Exact dimer ground states of a spin-1 chain with one dimer and a lone spin per cell

Each cell n ∈ ℤ has spins aₙ, bₙ and cₙ of length 1 (ħ = 1), in that order. With Tₙ = aₙ + bₙ,

H = D + λV, D = Σₙ 0.5 Tₙ², V = Σₙ [aₙ·Tₙ₊₁ − cₙ·Tₙ − bₙ₊₁·Tₙ].

Singlets on these dimers have energy 0. Bracket the range −λ₋ ≤ λ ≤ λ₊ in which no state is lower.

Bounds are rounded outwards (lower ones down, upper ones up), but values after ≈ are rounded to the nearest. Percentages come from the printed bounds.

If C is a spin, or a sum of spins, outside a dimer of total spin T, and has length at most ℓ, then −r T²/2 ≤ C·T ≤ ℓ T²/2, with r = 1 for ℓ = ½ and ℓ + 1 otherwise, the triplet being the worst case. H ≥ 0 as long as each dimer's term in D pays for its terms in λV.

For λ > 0, the terms of V, grouped by dimer, obey aₙ₋₁·Tₙ − (cₙ + bₙ₊₁)·Tₙ ≥ −(2 + 2) Tₙ²/2, so λ₊ ≥ 1/4. H is also the sum of the translates of

0.25 T₁² + 0.25 T₂² + λ[a₁·T₂ − 0.5 c₁·T₁ − 0.5 c₂·T₂ − b₂·T₁],

which on a₁…c₂ first turns negative at |λ| = 0.3593 for total spin 1, 0.3313 for 2, 0.3128 for 3 and 0.4374 for 4 (and no sooner for any other), so λ₊ ≥ 0.312.

Any state with ⟨λV⟩ < 0 wins once |λ| > ⟨D⟩/|⟨V⟩|. Trial states that gained little or nothing are left out. As a product state that repeats every two cells, couple b₂ + a₃ (spin 2) with a₂ to total spin 1, pointing up, so that, for example, ⟨a₂·b₂⟩ = −3/2, ⟨bᶻ₂⟩ = 3/4 and ⟨aᶻ₂⟩ = −1/2; point b₁, c₁, c₂ up. Per cell this has ⟨D⟩ = 13/8 and ⟨V⟩ = −43/16, so λ₊ ≤ 26/43 ≈ 0.6047. The best state of a finite run, with singlets and unpolarized lone spins elsewhere, gives λ₊ ≤ 0.5782 on a₁…b₂ (total spin 2), 0.4904 on a₁…c₂ (3) and 0.4387 on a₁…b₃ (3). Matrix-product states of bond dimension χ give λ₊ ≤ 0.9408/2.3238 ≤ 0.4049 (χ = 4), 0.6482/1.7236 ≤ 0.3761 (χ = 8), 0.4581/1.2372 ≤ 0.3703 (χ = 16) and 0.4505/1.2183 ≤ 0.3698 (χ = 32). Sharing each term among its copies in a cluster, equally or optimally, gives these lower bounds on λ₊:

best cluster tried of each length | equal shares | optimized | short of 0.3698 by | time
a₁…b₂ | 0.289 | 0.307 | 17% | 0.03 s
a₁…c₂ | 0.312 | 0.312 | 16% | 0.06 s
a₁…a₃ | 0.312 | 0.312 | 16% | 0.2 s
a₁…b₃ | 0.292 | 0.340 | 8.1% | 4 s

So 0.34 ≤ λ₊ ≤ 0.3698. The lower bound comes from the row a₁…b₃, and the upper from the state with χ = 32, by separate certificates that are not printed.

For λ < 0, the terms of −V, grouped by dimer, obey (cₙ + bₙ₊₁)·Tₙ − aₙ₋₁·Tₙ ≥ −(3 + 1) Tₙ²/2, so λ₋ ≥ 1/4. H is also the sum of the translates of

0.25 T₁² + 0.25 T₂² + λ[a₁·T₂ − 0.5 c₁·T₁ − 0.5 c₂·T₂ − b₂·T₁],

which on a₁…c₂ first turns negative at |λ| = 0.2878 for total spin 0, 0.2724 for 1, 0.3453 for 2 and 0.5355 for 3 (and no sooner for any other), so λ₋ ≥ 0.272.

As a product state that repeats every two cells, couple a₁ + a₂ (spin 2) with c₁ to total spin 1, pointing up, so that, for example, ⟨a₁·c₁⟩ = −3/2, ⟨aᶻ₁⟩ = 3/4 and ⟨cᶻ₁⟩ = −1/2; likewise c₂ + b₃ with b₂, pointing down. Per cell this has ⟨D⟩ = 61/32 and ⟨V⟩ = 53/16, so λ₋ ≤ 61/106 ≈ 0.5755. Finite runs give λ₋ ≤ 1/2 on a₁b₁c₁ (total spin 0), 0.4135 on a₁…b₂ (0), 0.3842 on a₁…c₂ (1) and 0.3553 on a₁…b₃ (1). Matrix-product states give λ₋ ≤ 0.7754/2.1873 ≤ 0.3546 (χ = 4), 0.6239/1.8786 ≤ 0.3322 (χ = 8), 0.4459/1.3719 ≤ 0.3251 (χ = 16) and 0.4533/1.3979 ≤ 0.3243 (χ = 32). Clusters give these lower bounds on λ₋:

best cluster tried of each length | equal shares | optimized | short of 0.3243 by | time
a₁…b₂ | 0.206 | 0.255 | 21% | 0.03 s
a₁…c₂ | 0.272 | 0.272 | 16% | 0.05 s
a₁…a₃ | 0.272 | 0.272 | 16% | 0.2 s
a₁…b₃ | 0.236 | 0.296 | 8.7% | 3 s

So 0.296 ≤ λ₋ ≤ 0.3243. The lower bound comes from the row a₁…b₃, and the upper from the state with χ = 32, by separate certificates that are not printed.